A strict-correlation bound on the ground state of five electrons hopping on 8 sites of a triangular lattice

A finite lattice model has five spin-½ electrons, at most two per site. Along two unit vectors at 60°, the sites are A (3,0), B (2,1), C (1,2), D (2,2), E (0,3), F (2,3), G (0,4), H (1,4):

     A
    B
   C D
  E   F
   G H

The Coulomb pair energy 120/r is rounded to w = 120, 69, 60, 45, 40, 35, 33 at squared distances r² = 1, 3, 4, 7, 9, 12, 13. A pair on one site has w = 180. An attraction −w to each of E and H (−180 on the site itself) gives the rounded site energies v = A −75, B −105, C −180, D −138, E −249, F −180, G −240, H −249. With n_i counting the particles on site i, the Hamiltonian is Ĥ = T + Σ v_i n_i + W, where W is the total repulsion and T hops with amplitude −t = −50 along the bonds AB, BC, BD, CD, CE, DF, EG, FH, GH. E₀ is its lowest eigenvalue.

Bounds are rounded outwards (lower ones down, upper ones up). Gaps come from the printed numbers.

The pair energies are
    A   B   C   D   E   F   G   H
A 180 120  60  69  40  45  33  35
B     180 120 120  60  60  45  45
C         180 120 120  69  69  60
D             180  69 120  60  69
E                 180  60 120  69
F                     180  69 120
G                         180 120
H                             180

Upper bounds. Without hopping, the best configuration (list of occupied sites) is AEEHH, with repulsion 40 + 40 + 35 + 35 + 180 + 69 + 69 + 69 + 69 + 180 = 786 and site energy −1071, so E₀ ≤ −285. A trial vector from diagonalizing 1568 states of least |S_z| gives E₀ ≤ −595.15, with ⟨n⟩ = A 0.44, B 0.58, C 0.53, D 0.36, E 0.89, F 0.42, G 0.70, H 1.09 (rounding makes them total 5.01). Gaps are relative to the 310.15 that hopping gains.

Lower bounds. For any potential u, Ĥ = (T + Σ (v_i + u_i) n_i) + (W − Σ u_i n_i). The first part describes free fermions, and is at least the sum of its lowest filled levels, which are rounded down here. The second is classical, and is at least its minimum over the 504 configurations.
1. Take u = 0. The filled levels sum to −2·328.70 − 2·278.16 − 253.73 = −1467.45. The classical minimum is 652, at ABEFG. So E₀ ≥ −815.45 (gap 71%).
2. Take u = −v, which leaves bare hopping. The filled levels sum to −2·124.95 − 2·74.80 − 50.00 = −449.50. The classical minimum is 786 − 1071 = −285, at AEEHH. So E₀ ≥ −734.50 (gap 45%).
3. Take the mean field of the trial occupations, Σ_{j≠i} w_ij ⟨n_j⟩ + 90⟨n_i⟩, rounded and shifted: u = (0, 89, 154, 143, 123, 123, 146, 110). The filled levels sum to −2·201.31 − 2·156.97 − 130.85 = −847.41. The classical minimum is 696 − 569 = 127, at ACFGG. So E₀ ≥ −720.41 (gap 40%).
4. Maximize over u, which is Kohn–Sham theory with the strictly correlated functional, and round: u = (0, 97, 172, 126, 163, 117, 165, 161). The filled levels sum to −2·171.59 − 2·129.41 − 119.68 = −721.68. The classical minimum is 678 − 613 = 65, at ACEFH (tied with ACEGH, ACFGH, BCFGH, BDEGH and BEFGH). So E₀ ≥ −656.68 (gap 20%).

Before u is rounded, mixtures of the free ground states and of the classical minima share one density, A 0.44, B 0.56, C 0.47, D 0.43, E 0.82, F 0.53, G 0.75, H 1.00 (uncertified). The determinant of the filled levels is itself a trial state, with energy at most −575.5. The gap of 61.53 has two sources: the trial vector lies 13.44 above step 4's sum of levels and 48.09 above its classical minimum. Eight of the vector's likeliest configurations are
configuration | repulsion W | Σu | W − Σu above its minimum | probability
BDEGH | 777 | 712 | 0 | 0.035
BCEGH | 828 | 758 | 5 | 0.033
ACEGH | 726 | 661 | 0 | 0.033
ADEGH | 684 | 615 | 4 | 0.031
BCEHH | 828 | 754 | 9 | 0.031
ACEHH | 728 | 657 | 6 | 0.031
ACEFH | 678 | 613 | 0 | 0.024
BDEHH | 795 | 708 | 22 | 0.024

Changing the hopping, with u optimized anew and each gap relative to that hopping's gain:
t | E₀ ≥, with u = 0 | E₀ ≥, best u | E₀ ≤ | gap
2 | −585.1 | −292.24 | −288.94 | 84%
8 | −595.1 | −327.32 | −311.76 | 58%
20 | −629.9 | −416.53 | −376.74 | 43%
50 | −815.5 | −656.68 | −595.15 | 20%
80 | −1055.9 | −918.03 | −849.98 | 12%
200 | −2110.6 | −1982.40 | −1911.01 | 4.4%